The form factor and kinetic energy of a quark pair in the Cornell potential, for l = 1

One particle moves in the 3D continuum with H = −½∇² + V, where V = −1/(2r) + r. Its lowest state with angular momentum l = 1 is ψ, with energy E₀. Enclose the form factor F = ⟨sin(qr)/(qr)⟩ at q = 1 and the kinetic energy ⟨T⟩, using trial functions that are r exp(−κr) times a polynomial of n terms. Bounds are rounded outwards. Widths are taken from the printed bounds; other table entries, intermediate steps and diagnostics use unrounded values.

The bound τ is rounded up, except where it multiplies another number. The table's energies E and the margin after “within” are rounded up too.

As r is convex in 1/r, it lies above its tangent at r = 2, 4 − 4/r. So V ≥ 4 − 9/(2r), and the second l = 1 level is at least β = 4 − (9/2)²/18 = 23/8 = 2.875.

Take the radial trial function φ = g = r exp(−4r/3). Averages over the density g²r² are [rᵏ] = (k + 4)!/(24×(8/3)ᵏ). Hφ = hg, with h = 13/(6r) − 8/9 + r. So E = [h] = 13/9 − 8/9 + 15/8 = 175/72 ≈ 2.4306, and [h²] = 676/243 − 208/81 + 415/81 − 10/3 + 135/32 = 48389/7776 ≈ 6.22287, which before rounding leaves the variance σ² ≈ 0.31526. By Temple and Eckart, φ's angle to ψ has tan θ ≤ τ = σ/(β − E) = 0.56148/0.44444 ≈ 1.2634.

Expanding ⟨ψ|A|φ⟩ about either state shows that their means differ by at most τ(Δ + Δ_ψ), where Δ and Δ_ψ are the standard deviations of A in φ and ψ. For A = sin(r)/(r), φ has ⟨A⟩ ≈ 0.5077 and ⟨A²⟩ = 5464/15625, so Δ = 0.3032. The gap limits ψ's spread: Aψ's excited part has the energy ½⟨A′²⟩, so Δ_ψ² ≤ ⟨A′²⟩/(2(β − E)) ≤ 0.5304², as |A′| ≤ 1/2. So ⟨A⟩ ≤ 0.5077 + 1.263×(0.3032 + 0.5304) ≈ 1.561, and likewise ⟨A⟩ ≥ −0.546. Trivially, also ⟨A⟩ ≤ 1.

Take A = T. For l = 1, the kinetic energy T obeys T/2 − 1/(2r) ≥ −1/16, so T ≤ 2(H + 1/16). The error δ = φ − ψ cos θ has ‖δ‖² ≤ τ²/(1 + τ²) = 0.615 and, by Temple, ⟨δ|H − E₀|δ⟩ = E − E₀ ≤ σ²/(β − E) = 0.7094. So ⟨δ|T|δ⟩ ≤ 2(0.709 + 0.615×2.493) ≈ 4.49. In φ, ⟨A⟩ = 8/9 ≈ 0.8889, and since √⟨A⟩ is a norm, cos θ √⟨A⟩ in ψ is within 2.12 of 0.9428. That gives [0.0, 24.4].

Each row takes the round κ with the least τ, in a range set by a numerical estimate of ⟨r⟩, with round coefficients up to n = 2 and Ritz vectors beyond, all evaluated in exact rationals. The times leave out the search:
n | κ | ms | E | σ | τ | F in φ | in ψ | ⟨T⟩ in φ | in ψ
1 | 4/3 | 0.3 | 2.43056 | 0.561 | 1.27 | 0.5077 | [−0.55, 1.00] | 0.8889 | [0.0, 24.4]
2 | 2 | 0.7 | 2.34628 | 0.240 | 0.454 | 0.5754 | [0.240, 0.911] | 1.006 | [0.00, 4.94]
3 | 5/2 | 1 | 2.33559 | 0.137 | 0.254 | 0.5800 | [0.397, 0.763] | 1.003 | [0.16, 2.74]
4 | 2 | 2 | 2.33440 | 0.0570 | 0.106 | 0.5803 | [0.504, 0.656] | 1.004 | [0.55, 1.60]
6 | 7/2 | 3 | 2.33361 | 0.0106 | 0.0197 | 0.5824 | [0.568, 0.597] | 1.008 | [0.91, 1.11]
8 | 10/3 | 6 | 2.33359 | 0.00202 | 0.00374 | 0.5825 | [0.5798, 0.5852] | 1.009 | [0.990, 1.027]
12 | 10/3 | 8 | 2.33359 | 1.77×10⁻⁵ | 3.27×10⁻⁵ | 0.582503 | [0.582480, 0.582527] | 1.00873 | [1.00856, 1.00889]

The last intervals are 0.0081% and 0.033% of their middles wide. Finite differences (uncertified) give F = 0.5825 and ⟨T⟩ = 1.009, and the rest of the spectrum from 3.61, so β keeps 42% of the gap. The worked φ's true tan θ is 0.22, against 1.3. For F, the true Δ_ψ is 0.230, against the last row's bound of 0.481.